Which parts of the repulsion open the window

Example 1: dimethylamine with its N–H7 bond stretched to 2.10 Å, in the valence orbitals of 6-31G

Dimethylamine (C₂H₇N, SMILES CNC, with its heavy atoms numbered from the left), with its N–H7 bond stretched from 1.02 to 2.10 Å. Its nuclei are fixed at these points, in Å:
C1 0.007 −0.255 −1.205
N 0.178 0.53 0
C3 0.007 −0.255 1.205
H4 0.126 0.393 −2.071
H5 −0.972 −0.756 −1.269
H6 0.783 −1.021 −1.233
H7 −1.195 2.119 0
H8 0.783 −1.021 1.233
H9 −0.972 −0.756 1.269
H10 0.126 0.393 2.071
We keep 20 electrons in 19 localized RHF/6-31G valence orbitals, freeze 6 core electrons and leave out everything beyond the span of the intrinsic atomic orbitals (built on a minimal ANO-RCC basis). Filled in Hartree–Fock: 1 = σ(C1–N), 2 = σ(C1–H4), 3 = σ(C1–H5), 4 = σ(C1–H6), 5 = sp(N), 6 = σ(N–C3), 7 = σ(N–H7), 8 = σ(C3–H8), 9 = σ(C3–H9), 10 = σ(C3–H10). Empty: 11 = σ*(C1–N), 12 = σ*(C1–H4), 13 = σ*(C1–H5), 14 = σ*(C1–H6), 15 = σ*(N–C3), 16 = σ*(N–H7), 17 = σ*(C3–H8), 18 = σ*(C3–H9), 19 = σ*(C3–H10).

H is the Hamiltonian in these orbitals, defined by its integrals rounded to doubles, and E₀ is its lowest singlet energy, in this finite basis and not the continuum. Energies are in millihartree, measured from the Hartree–Fock energy, rounded to −133.97946 hartree. Hartree–Fock means the solution that our iterations reach, which need not be the lowest. Bounds are proved, rounding errors included, and other numbers are only computed. The bounds are rounded outwards, and the windows between them come from the printed numbers. A solve can stop short of its optimum, usually by under 0.1 millihartree, so two solves of the same program can differ slightly.

A lower bound L comes from a semidefinite program that writes H − L as a sum of squares, plus terms that vanish at this electron number and spin. The P, Q and G conditions supply the squares O†O in which O is a sum of terms a_p a_q (P), of terms a†_p a†_q (Q), or of terms a†_p a_q and a constant (G). The T2′ condition supplies (C + u)†(C + u) + (C + v)(C + v)†, whose three-body parts cancel. Here C is a sum of cubic terms a†_p a_q a_r, and u and v are sums of single annihilators. The T1 condition supplies C†C + CC† with C a sum of terms a_p a_q a_r. For a singlet, T1 and T2′ each split by the spin of C, into a doublet and a quartet part. The quartet part of T2′ has no u or v, so it is plain T2. The dual program minimizes the energy over one- and two-electron density matrices that give the vanishing terms a zero mean and no allowed square a negative one. No real state need have these relaxed density matrices. A square's mean is a quadratic form in its coefficients, so each condition says that this form's matrix has no negative eigenvalue. To write it, we normal-order the terms with respect to Hartree–Fock, and count distinct products of spin-orbital operators as orthonormal.

In the tables of lower bounds, each row adds its own conditions to P, Q and G. T2′ there means its doublet part. Some rows restrict the index triples pqr of C, but not u and v. Occupied means filled in Hartree–Fock. Before the bound comes the lowest eigenvalue of the added matrix at the relaxed density matrices of P, Q and G, in thousandths. A negative eigenvalue is a violation, and any above −0.05 is shown as 0. Upper bounds come from selected-CI trial states of up to about a million determinants. For each state we try two or more choices of orbitals and starting point, suggested by a rough solve with the whole T2′ doublet, and keep the most promising. The number in brackets after each upper bound is the state's second-order perturbation correction, which estimates how far the bound is from the truth, unless the search has missed a lower state. Where a second-order correction has too many terms to sum, we estimate it from a random sample of them.

Write H as its Hartree–Fock energy plus F + V, where F is the Fock operator and V the repulsion, both normal-ordered with respect to Hartree–Fock. Without V the lower bound would be exact: the orbital energies have a gap of 391, and for any chemical potential μ in that gap, F − μ(N̂ − N) is a sum of squares, where N̂ counts the electrons and N is their number. To see what makes it inexact we now alter H, and let E₀ be the lowest singlet energy of each altered Hamiltonian.

First we raise the energy of every empty orbital in F by δ, which weakens the correlation. Let E₂ be the second-order (MP2) energy. From the second table on, the exponent is the power of E₂ that the window follows since the table before, wherever both windows exceed 0.02.

At δ = 2000, E₂ = −65.5 and E₀ ≤ −71.029 (0.00).
conditions | T2′ triples | lowest eigenvalue | E₀ ≥ | window
P, Q and G alone | 0 | – | −94.129 | 23.100
T2 quartet | – | −1.2 | −78.900 | 7.871
T2′ with p empty and q and r occupied, or the reverse | 1710 | −2.6 | −73.907 | 2.878
T2′ in full | 6859 | −4.2 | −71.091 | 0.062

At δ = 500, E₂ = −127.5 and E₀ ≤ −151.361 (−0.05).
conditions | T2′ triples | lowest eigenvalue | E₀ ≥ | window | exponent
P, Q and G alone | 0 | – | −200.172 | 48.811 | 1.1
T2 quartet | – | −5.0 | −171.256 | 19.895 | 1.4
T2′ with p empty and q and r occupied, or the reverse | 1710 | −10.4 | −164.369 | 13.008 | 2.3
T2′ in full | 6859 | −17.0 | −151.914 | 0.553 | 3.3

At δ = 200, E₂ = −159.5 and E₀ ≤ −201.275 (−0.14).
conditions | T2′ triples | lowest eigenvalue | E₀ ≥ | window | exponent
P, Q and G alone | 0 | – | −265.393 | 64.118 | 1.2
T2 quartet | – | −8.1 | −230.377 | 29.102 | 1.7
T2′ with p empty and q and r occupied, or the reverse | 1710 | −16.4 | −224.317 | 23.042 | 2.6
T2′ in full | 6859 | −27.4 | −202.501 | 1.226 | 3.6

At δ = 0, E₂ = −194.3 and E₀ ≤ −271.459 (−0.45).
conditions | T2′ triples | lowest eigenvalue | E₀ ≥ | window | exponent
P, Q and G alone | 0 | – | −354.477 | 83.018 | 1.3
T2 quartet | – | −12.6 | −313.699 | 42.240 | 1.9
T2′ with p empty and q and r occupied, or the reverse | 1710 | −23.7 | −315.261 | 43.802 | 3.3
T2′ in full | 6859 | −42.7 | −274.072 | 2.613 | 3.8

At δ = −80, E₂ = −214.7 and E₀ ≤ −332.290 (−1.1).
conditions | T2′ triples | lowest eigenvalue | E₀ ≥ | window | exponent
P, Q and G alone | 0 | – | −427.127 | 94.837 | 1.3
T2 quartet | – | −18.3 | −383.273 | 50.983 | 1.9
T2′ with p empty and q and r occupied, or the reverse | 1710 | −25.6 | −396.785 | 64.495 | 3.9
T2′ in full | 6859 | −55.7 | −336.553 | 4.263 | 4.9

Now we go back to the true F and V, but keep only some classes of V's terms. The class (pq|rs) holds the terms that move one electron from q to p and another from s to r, and their adjoints, where f is a filled orbital and e an empty one.
- (fe|fe): double excitations.
- (fe|ef): exchange between a hole and a particle.
- (ff|ee): attraction between a hole and a particle.
- (ff|ff): scattering of two holes.
- (ee|ee): scattering of two particles.
- (ff|fe): a hole making a particle–hole pair.
- (ee|fe): a particle making a particle–hole pair.
We start from the double excitations alone. Each round tries adding each other class, and keeps the addition that leaves the narrowest T2′ window. We never keep the attraction without both kinds of scattering, which balance it. Before each result we give the first-order change in energy, from the previous trial state. The count of electrons is for the new trial state.

Round 1.
added | first-order change | electrons in empty orbitals | E₀ ≤ | with P, Q and G, ≥ | window | lowest T2′ eigenvalue | with T2′, ≥ | window
nothing, so (fe|fe) alone | – | 0.203 | −190.20 (−0.07) | −248.78 | 58.58 | −22.5 | −190.31 | 0.11
(fe|ef) | 63.9 | 0.115 | −145.48 (−0.03) | −184.08 | 38.60 | −13.5 | −145.64 | 0.16
(ff|ee), (ff|ff) and (ee|ee) | −106.7 | 1.380 | −473.45 (−0.90) | −642.81 | 169.36 | −176.8 | −478.40 | 4.95
(ff|ff) | 56.7 | 0.117 | −148.72 (−0.02) | −164.66 | 15.94 | −3.6 | −149.94 | 1.22
(ee|ee) | 57.8 | 0.115 | −148.50 (−0.02) | −165.06 | 16.56 | −4.1 | −149.73 | 1.23
(ff|fe) | 0.0 | 0.231 | −199.67 (−0.20) | −308.84 | 109.17 | −48.5 | −201.35 | 1.68
(ee|fe) | 0.0 | 0.246 | −202.52 (−0.20) | −313.62 | 111.10 | −62.8 | −204.30 | 1.78
We add (fe|ef).

Round 2.
added | first-order change | electrons in empty orbitals | E₀ ≤ | with P, Q and G, ≥ | window | lowest T2′ eigenvalue | with T2′, ≥ | window
(ff|ee), (ff|ff) and (ee|ee) | −60.7 | 0.485 | −264.23 (−0.19) | −342.82 | 78.59 | −40.1 | −266.16 | 1.93
(ff|ff) | 33.5 | 0.074 | −119.33 (−0.01) | −130.48 | 11.15 | −2.7 | −119.94 | 0.61
(ee|ee) | 33.3 | 0.074 | −119.53 (−0.01) | −131.04 | 11.51 | −2.7 | −120.14 | 0.61
(ff|fe) | 0.0 | 0.124 | −149.29 (−0.07) | −207.52 | 58.23 | −19.1 | −150.01 | 0.72
(ee|fe) | 0.0 | 0.126 | −150.05 (−0.07) | −208.54 | 58.49 | −23.8 | −150.79 | 0.74
We add (ff|ff).

Round 3.
added | first-order change | electrons in empty orbitals | E₀ ≤ | with P, Q and G, ≥ | window | lowest T2′ eigenvalue | with T2′, ≥ | window
(ff|ee) and (ee|ee) | −60.7 | 0.485 | −264.23 (−0.19) | −342.82 | 78.59 | −40.1 | −266.16 | 1.93
(ee|ee) | 20.7 | 0.053 | −102.10 (−0.01) | −106.36 | 4.26 | −1.2 | −102.67 | 0.57
(ff|fe) | 0.0 | 0.078 | −121.49 (−0.03) | −135.63 | 14.14 | −3.2 | −122.33 | 0.84
(ee|fe) | 0.0 | 0.079 | −121.90 (−0.03) | −136.91 | 15.01 | −4.0 | −122.79 | 0.89
We add (ee|ee).

Last, we sort V's terms by how local they are. Put each empty orbital with the filled orbital that it has the largest exchange integral with. That gives the domains {1, 11}, {2, 12}, {3, 13}, {4, 14}, {5}, {6, 15}, {7, 16}, {8, 17}, {9, 18} and {10, 19}, each with one pair of electrons. We keep all of F. The only terms that the last row lacks are those that transfer two electrons between domains.
terms kept | first-order change | electrons in empty orbitals | E₀ ≤ | with P, Q and G, ≥ | window | lowest T2′ eigenvalue | with T2′, ≥ | window
all four indices in one domain | – | 0.445 | −193.74 (0.00) | −195.11 | 1.37 | −19.1 | −193.77 | 0.03
also those that leave each electron in its own domain | −2.9 | 0.590 | −237.05 (−0.04) | −245.98 | 8.93 | −25.6 | −237.56 | 0.51
also those that swap electrons between two domains | 12.7 | 0.553 | −238.39 (−0.04) | −263.09 | 24.70 | −24.6 | −239.02 | 0.63
also those that transfer one electron in all | −0.9 | 0.544 | −258.41 (−0.19) | −310.80 | 52.39 | −40.9 | −260.16 | 1.75

Example 2: dimethylamine with its C3–H10 bond stretched to 1.90 Å, in the valence orbitals of 6-31G

The definitions and methods carry over from above, with every symbol now referring to this example.

Dimethylamine (C₂H₇N, SMILES CNC, with its heavy atoms numbered from the left), with its C3–H10 bond stretched from 1.09 to 1.90 Å. Its nuclei are fixed at these points, in Å:
C1 −0.02 0.225 −1.233
N 0.144 −0.544 −0.017
C3 −0.025 0.259 1.176
H4 0.098 −0.436 −2.09
H5 −0.996 0.73 −1.306
H6 0.76 0.986 −1.27
H7 −0.524 −1.309 −0.007
H8 0.755 1.021 1.196
H9 −1.002 0.766 1.231
H10 0.173 −0.851 2.705
We keep 20 electrons in 19 localized RHF/6-31G valence orbitals, freeze 6 core electrons and leave out everything beyond the span of the intrinsic atomic orbitals (built on a minimal ANO-RCC basis). Filled in Hartree–Fock: 1 = σ(C1–N), 2 = σ(C1–H4), 3 = σ(C1–H5), 4 = σ(C1–H6), 5 = sp(N), 6 = σ(N–C3), 7 = σ(N–H7), 8 = σ(C3–H8), 9 = σ(C3–H9), 10 = σ(C3–H10). Empty: 11 = σ*(C1–N), 12 = σ*(C1–H4), 13 = σ*(C1–H5), 14 = σ*(C1–H6), 15 = σ*(N–C3), 16 = σ*(N–H7), 17 = σ*(C3–H8), 18 = σ*(C3–H9), 19 = σ*(C3–H10).

Energies are in millihartree, measured from the Hartree–Fock energy, rounded to −134.04364 hartree.

In the tables of lower bounds, each row adds its own conditions to P, Q and G. Before the bound comes the lowest eigenvalue of the added matrix at the relaxed density matrices of P, Q and G (in the last row, of T1 and the T2 quartet at those of T2′), in thousandths.

Write H as its Hartree–Fock energy plus F + V, where F is the Fock operator and V the repulsion, both normal-ordered with respect to Hartree–Fock. Without V the lower bound would be exact: the orbital energies have a gap of 520, and for any chemical potential μ in that gap, F − μ(N̂ − N) is a sum of squares, where N̂ counts the electrons and N is their number.

First we replace V by λV, to see how fast each window opens. Second order (MP2) gives E₀ ≈ −173.4 λ². From the second table on, the exponent is the power of λ that the window follows since the table before, wherever both windows exceed 0.02.

At λ = 0.3, second order gives −15.6, and E₀ ≤ −16.812 (0.00).
conditions | T2′ triples | lowest eigenvalue | E₀ ≥ | window
P, Q and G alone | 0 | – | −21.868 | 5.056
T1 | – | −0.8 | −18.952 | 2.140
T2 quartet | – | −0.7 | −18.573 | 1.761
T2′ with q or r occupied | 5320 | −1.9 | −17.024 | 0.212
T2′ in full | 6859 | −2.3 | −16.823 | 0.011
T2′, T1 and the T2 quartet | – | 0 | −16.823 | 0.011

At λ = 0.6, second order gives −62.4, and E₀ ≤ −73.480 (−0.01).
conditions | T2′ triples | lowest eigenvalue | E₀ ≥ | window | exponent
P, Q and G alone | 0 | – | −96.005 | 22.525 | 2.2
T1 | – | −3.6 | −82.670 | 9.190 | 2.1
T2 quartet | – | −3.4 | −82.298 | 8.818 | 2.3
T2′ with q or r occupied | 5320 | −9.1 | −74.788 | 1.308 | 2.6
T2′ in full | 6859 | −11.1 | −73.656 | 0.176 | –
T2′, T1 and the T2 quartet | – | 0 | −73.656 | 0.176 | –

At λ = 0.7, second order gives −85.0, and E₀ ≤ −103.401 (−0.03).
conditions | T2′ triples | lowest eigenvalue | E₀ ≥ | window | exponent
P, Q and G alone | 0 | – | −135.436 | 32.035 | 2.3
T1 | – | −5.3 | −116.585 | 13.184 | 2.3
T2 quartet | – | −4.9 | −116.535 | 13.134 | 2.6
T2′ with q or r occupied | 5320 | −13.2 | −105.531 | 2.130 | 3.2
T2′ in full | 6859 | −16.1 | −103.756 | 0.355 | 4.6
T2′, T1 and the T2 quartet | – | 0 | −103.756 | 0.355 | 4.6

At λ = 1, second order gives −173.4, and E₀ ≤ −236.582 (−0.29).
conditions | T2′ triples | lowest eigenvalue | E₀ ≥ | window | exponent
P, Q and G alone | 0 | – | −313.009 | 76.427 | 2.4
T1 | – | −13.6 | −270.162 | 33.580 | 2.6
T2 quartet | – | −12.0 | −273.227 | 36.645 | 2.9
T2′ with q or r occupied | 5320 | −33.8 | −244.667 | 8.085 | 3.7
T2′ in full | 6859 | −40.7 | −238.632 | 2.050 | 4.9
T2′, T1 and the T2 quartet | – | −0.1 | −238.632 | 2.050 | 4.9

At λ = 1.4, second order gives −339.9, and E₀ ≤ −562.870 (−2.7).
conditions | T2′ triples | lowest eigenvalue | E₀ ≥ | window | exponent
P, Q and G alone | 0 | – | −758.367 | 195.497 | 2.8
T1 | – | −46.9 | −663.679 | 100.809 | 3.3
T2 quartet | – | −37.9 | −684.791 | 121.921 | 3.6
T2′ with q or r occupied | 5320 | −95.2 | −605.739 | 42.869 | 5.0
T2′ in full | 6859 | −114.9 | −578.707 | 15.837 | 6.1
T2′, T1 and the T2 quartet | – | −4.5 | −578.170 | 15.300 | 6.0

Now we go back to the true F and V, but keep only some classes of V's terms.
We start from the double excitations alone.

Round 1.
added | first-order change | electrons in empty orbitals | E₀ ≤ | with P, Q and G, ≥ | window | lowest T2′ eigenvalue | with T2′, ≥ | window
nothing, so (fe|fe) alone | – | 0.156 | −171.57 (−0.06) | −225.56 | 53.99 | −22.6 | −171.65 | 0.08
(fe|ef) | 49.7 | 0.098 | −135.32 (−0.02) | −172.26 | 36.94 | −13.8 | −135.45 | 0.13
(ff|ee), (ff|ff) and (ee|ee) | −88.1 | 0.860 | −374.16 (−0.71) | −531.05 | 156.89 | −114.2 | −377.72 | 3.56
(ff|ff) | 46.3 | 0.096 | −136.47 (−0.02) | −150.71 | 14.24 | −3.6 | −137.40 | 0.93
(ee|ee) | 45.8 | 0.096 | −136.98 (−0.02) | −151.71 | 14.73 | −3.8 | −137.93 | 0.95
(ff|fe) | 0.0 | 0.175 | −178.87 (−0.15) | −275.75 | 96.88 | −37.7 | −179.80 | 0.93
(ee|fe) | 0.0 | 0.178 | −179.59 (−0.16) | −277.05 | 97.46 | −40.1 | −180.61 | 1.02
We add (fe|ef).

Round 2.
added | first-order change | electrons in empty orbitals | E₀ ≤ | with P, Q and G, ≥ | window | lowest T2′ eigenvalue | with T2′, ≥ | window
(ff|ee), (ff|ff) and (ee|ee) | −54.1 | 0.331 | −233.31 (−0.13) | −306.19 | 72.88 | −40.0 | −234.88 | 1.57
(ff|ff) | 29.6 | 0.065 | −111.77 (−0.01) | −122.22 | 10.45 | −2.5 | −112.27 | 0.50
(ee|ee) | 29.0 | 0.065 | −112.29 (−0.01) | −123.07 | 10.78 | −2.6 | −112.80 | 0.51
(ff|fe) | 0.0 | 0.104 | −138.59 (−0.06) | −193.20 | 54.61 | −18.2 | −139.14 | 0.55
(ee|fe) | 0.0 | 0.105 | −138.83 (−0.06) | −193.50 | 54.67 | −18.8 | −139.40 | 0.57
We add (ff|ff).

Round 3.
added | first-order change | electrons in empty orbitals | E₀ ≤ | with P, Q and G, ≥ | window | lowest T2′ eigenvalue | with T2′, ≥ | window
(ff|ee) and (ee|ee) | −55.4 | 0.331 | −233.31 (−0.13) | −306.19 | 72.88 | −40.0 | −234.88 | 1.57
(ee|ee) | 18.5 | 0.047 | −96.20 (−0.01) | −100.07 | 3.87 | −1.1 | −96.67 | 0.47
(ff|fe) | 0.0 | 0.068 | −113.68 (−0.02) | −126.71 | 13.03 | −2.8 | −114.37 | 0.69
(ee|fe) | 0.0 | 0.068 | −113.81 (−0.02) | −127.64 | 13.83 | −3.2 | −114.55 | 0.74
We add (ee|ee).

Round 4.
added | first-order change | electrons in empty orbitals | E₀ ≤ | with P, Q and G, ≥ | window | lowest T2′ eigenvalue | with T2′, ≥ | window
(ff|ee) | −53.7 | 0.331 | −233.31 (−0.13) | −306.19 | 72.88 | −40.0 | −234.88 | 1.57
(ff|fe) | 0.0 | 0.049 | −97.49 (−0.01) | −102.61 | 5.12 | −1.1 | −98.15 | 0.66
(ee|fe) | 0.0 | 0.049 | −97.53 (−0.01) | −102.70 | 5.17 | −1.2 | −98.20 | 0.67
We add (ff|fe).

Last, we sort V's terms by how local they are. Put each empty orbital with the filled orbital that it has the largest exchange integral with. That gives the domains {1, 11}, {2, 12}, {3, 13}, {4, 14}, {5}, {6, 15}, {7, 16}, {8, 17}, {9, 18} and {10, 19}, each with one pair of electrons.
terms kept | first-order change | electrons in empty orbitals | E₀ ≤ | with P, Q and G, ≥ | window | lowest T2′ eigenvalue | with T2′, ≥ | window
all four indices in one domain | – | 0.284 | −165.43 (0.00) | −166.16 | 0.73 | −20.4 | −165.45 | 0.02
also those that leave each electron in its own domain | −0.6 | 0.299 | −204.23 (−0.01) | −208.26 | 4.03 | −25.8 | −204.53 | 0.30
also those that swap electrons between two domains | 10.6 | 0.318 | −204.42 (−0.01) | −222.65 | 18.23 | −30.0 | −204.80 | 0.38
also those that transfer one electron in all | −3.1 | 0.339 | −224.42 (−0.11) | −267.55 | 43.13 | −35.5 | −225.69 | 1.27

Example 3: diaminocarbene with its N1–C–N3 angle at 95°, in the valence orbitals of 6-31G

The definitions and methods carry over from above, with every symbol now referring to this example.

Diaminocarbene (CH₄N₂, SMILES N[C]N, with its heavy atoms numbered from the left), with its N1–C–N3 angle set to 95°. Its nuclei are fixed at these points, in Å:
N1 0 −0.981 0.166
C 0 0 −0.733
N3 0 0.981 0.166
H4 0 −0.826 1.178
H5 0 −1.936 −0.142
H6 0 0.826 1.178
H7 0 1.936 −0.142
We keep 18 electrons in 16 localized RHF/6-31G valence orbitals, freeze 6 core electrons and leave out everything beyond the span of the intrinsic atomic orbitals (built on a minimal ANO-RCC basis). Filled in Hartree–Fock: 1 = p(N1), 2 = σ(N1–C), 3 = σ(N1–H4), 4 = σ(N1–H5), 5 = sp(C), 6 = σ(C–N3), 7 = p(N3), 8 = σ(N3–H6), 9 = σ(N3–H7). Empty: 10 = σ*(N1–C), 11 = σ*(N1–H4), 12 = σ*(N1–H5), 13 = p(C), 14 = σ*(C–N3), 15 = σ*(N3–H6), 16 = σ*(N3–H7).

Energies are in millihartree, measured from the Hartree–Fock energy, rounded to −148.95027 hartree.

In the tables of lower bounds, each row adds its own conditions to P, Q and G. Before the bound comes the lowest eigenvalue of the added matrix at the relaxed density matrices of P, Q and G (in the last row, of T1 and the T2 quartet at those of T2′), in thousandths.

Write H as its Hartree–Fock energy plus F + V, where F is the Fock operator and V the repulsion, both normal-ordered with respect to Hartree–Fock. Without V the lower bound would be exact: the orbital energies have a gap of 651, and for any chemical potential μ in that gap, F − μ(N̂ − N) is a sum of squares, where N̂ counts the electrons and N is their number.

First we replace V by λV, to see how fast each window opens. Second order (MP2) gives E₀ ≈ −143.0 λ². From the second table on, the exponent is the power of λ that the window follows since the table before, wherever both windows exceed 0.02.

At λ = 0.2, second order gives −5.7, and E₀ ≤ −5.912 (0.00).
conditions | T2′ triples | lowest eigenvalue | E₀ ≥ | window
P, Q and G alone | 0 | – | −7.491 | 1.579
T1 | – | −0.2 | −6.650 | 0.738
T2′ with at least two indices occupied | 2430 | −0.5 | −6.013 | 0.101
T2′ in full | 4096 | −0.7 | −5.917 | 0.005
T2′, T1 and the T2 quartet | – | 0 | −5.916 | 0.004

At λ = 0.6, second order gives −51.5, and E₀ ≤ −57.864 (0.00).
conditions | T2′ triples | lowest eigenvalue | E₀ ≥ | window | exponent
P, Q and G alone | 0 | – | −74.462 | 16.598 | 2.1
T1 | – | −2.7 | −65.667 | 7.803 | 2.1
T2′ with at least two indices occupied | 2430 | −6.3 | −60.057 | 2.193 | 2.8
T2′ in full | 4096 | −8.0 | −58.008 | 0.144 | –
T2′, T1 and the T2 quartet | – | 0 | −58.008 | 0.144 | –

At λ = 0.75, second order gives −80.4, and E₀ ≤ −93.971 (−0.01).
conditions | T2′ triples | lowest eigenvalue | E₀ ≥ | window | exponent
P, Q and G alone | 0 | – | −122.078 | 28.107 | 2.4
T1 | – | −4.8 | −107.485 | 13.514 | 2.5
T2′ with at least two indices occupied | 2430 | −10.9 | −98.788 | 4.817 | 3.5
T2′ in full | 4096 | −14.1 | −94.368 | 0.397 | 4.5
T2′, T1 and the T2 quartet | – | 0 | −94.368 | 0.397 | 4.5

At λ = 1, second order gives −143.0, and E₀ ≤ −180.139 (−0.04).
conditions | T2′ triples | lowest eigenvalue | E₀ ≥ | window | exponent
P, Q and G alone | 0 | – | −239.142 | 59.003 | 2.6
T1 | – | −11.4 | −210.376 | 30.237 | 2.8
T2′ with at least two indices occupied | 2430 | −24.3 | −195.463 | 15.324 | 4.0
T2′ in full | 4096 | −31.3 | −181.807 | 1.668 | 5.0
T2′, T1 and the T2 quartet | – | 0 | −181.807 | 1.668 | 5.0

At λ = 1.2, second order gives −205.9, and E₀ ≤ −279.082 (−0.18).
conditions | T2′ triples | lowest eigenvalue | E₀ ≥ | window | exponent
P, Q and G alone | 0 | – | −379.872 | 100.790 | 2.9
T1 | – | −22.8 | −334.656 | 55.574 | 3.3
T2′ with at least two indices occupied | 2430 | −42.8 | −315.673 | 36.591 | 4.8
T2′ in full | 4096 | −56.4 | −283.882 | 4.800 | 5.8
T2′, T1 and the T2 quartet | – | 0 | −283.882 | 4.800 | 5.8

Now we go back to the true F and V, but keep only some classes of V's terms.
We start from the double excitations alone.

Round 1.
added | first-order change | electrons in empty orbitals | E₀ ≤ | with P, Q and G, ≥ | window | lowest T2′ eigenvalue | with T2′, ≥ | window
nothing, so (fe|fe) alone | – | 0.113 | −142.12 (0.00) | −181.35 | 39.23 | −15.8 | −142.15 | 0.03
(fe|ef) | 42.7 | 0.070 | −111.13 (0.00) | −138.33 | 27.20 | −9.8 | −111.22 | 0.09
(ff|ee), (ff|ff) and (ee|ee) | −63.9 | 0.390 | −263.36 (−0.07) | −379.91 | 116.55 | −71.9 | −266.54 | 3.18
(ff|ff) | 37.2 | 0.071 | −113.68 (0.00) | −124.61 | 10.93 | −2.8 | −114.27 | 0.59
(ee|ee) | 33.1 | 0.074 | −116.18 (0.00) | −127.67 | 11.49 | −2.7 | −116.83 | 0.65
(ff|fe) | 0.0 | 0.134 | −150.68 (−0.02) | −211.38 | 60.70 | −21.7 | −151.25 | 0.57
(ee|fe) | 0.0 | 0.125 | −147.40 (−0.02) | −203.75 | 56.35 | −20.5 | −147.83 | 0.43
We add (fe|ef).

Round 2.
added | first-order change | electrons in empty orbitals | E₀ ≤ | with P, Q and G, ≥ | window | lowest T2′ eigenvalue | with T2′, ≥ | window
(ff|ee), (ff|ff) and (ee|ee) | −38.8 | 0.174 | −173.24 (−0.01) | −228.61 | 55.37 | −29.4 | −174.70 | 1.46
(ff|ff) | 23.5 | 0.047 | −92.32 (0.00) | −100.39 | 8.07 | −2.0 | −92.63 | 0.31
(ee|ee) | 21.0 | 0.049 | −94.04 (0.00) | −102.61 | 8.57 | −2.0 | −94.37 | 0.33
(ff|fe) | 0.0 | 0.076 | −114.65 (−0.01) | −151.50 | 36.85 | −11.8 | −115.05 | 0.40
(ee|fe) | 0.0 | 0.074 | −113.56 (−0.01) | −148.66 | 35.10 | −11.3 | −113.92 | 0.36
We add (ff|ff).

Round 3.
added | first-order change | electrons in empty orbitals | E₀ ≤ | with P, Q and G, ≥ | window | lowest T2′ eigenvalue | with T2′, ≥ | window
(ff|ee) and (ee|ee) | −42.0 | 0.174 | −173.24 (−0.01) | −228.61 | 55.37 | −29.4 | −174.70 | 1.46
(ee|ee) | 13.6 | 0.035 | −80.65 (0.00) | −83.93 | 3.28 | −0.9 | −80.96 | 0.31
(ff|fe) | 0.0 | 0.050 | −94.39 (0.00) | −103.91 | 9.52 | −2.1 | −94.83 | 0.44
(ee|fe) | 0.0 | 0.049 | −93.75 (0.00) | −103.68 | 9.93 | −2.3 | −94.23 | 0.48
We add (ee|ee).

Last, we sort V's terms by how local they are. Put each empty orbital with the filled orbital that it has the largest exchange integral with. That gives the domains {1}, {2, 10}, {3, 11}, {4, 12}, {5, 13}, {6, 14}, {7}, {8, 15} and {9, 16}, each with one pair of electrons.
terms kept | first-order change | electrons in empty orbitals | E₀ ≤ | with P, Q and G, ≥ | window | lowest T2′ eigenvalue | with T2′, ≥ | window
all four indices in one domain | – | 0.107 | −91.27 (0.00) | −91.76 | 0.49 | −11.6 | −91.29 | 0.02
also those that leave each electron in its own domain | 0.0 | 0.122 | −114.72 (0.00) | −118.08 | 3.36 | −34.7 | −114.84 | 0.12
also those that swap electrons between two domains | 5.3 | 0.122 | −112.48 (0.00) | −119.44 | 6.96 | −29.5 | −112.61 | 0.13
also those that transfer one electron in all | −1.7 | 0.171 | −159.47 (−0.01) | −200.39 | 40.92 | −30.2 | −160.81 | 1.34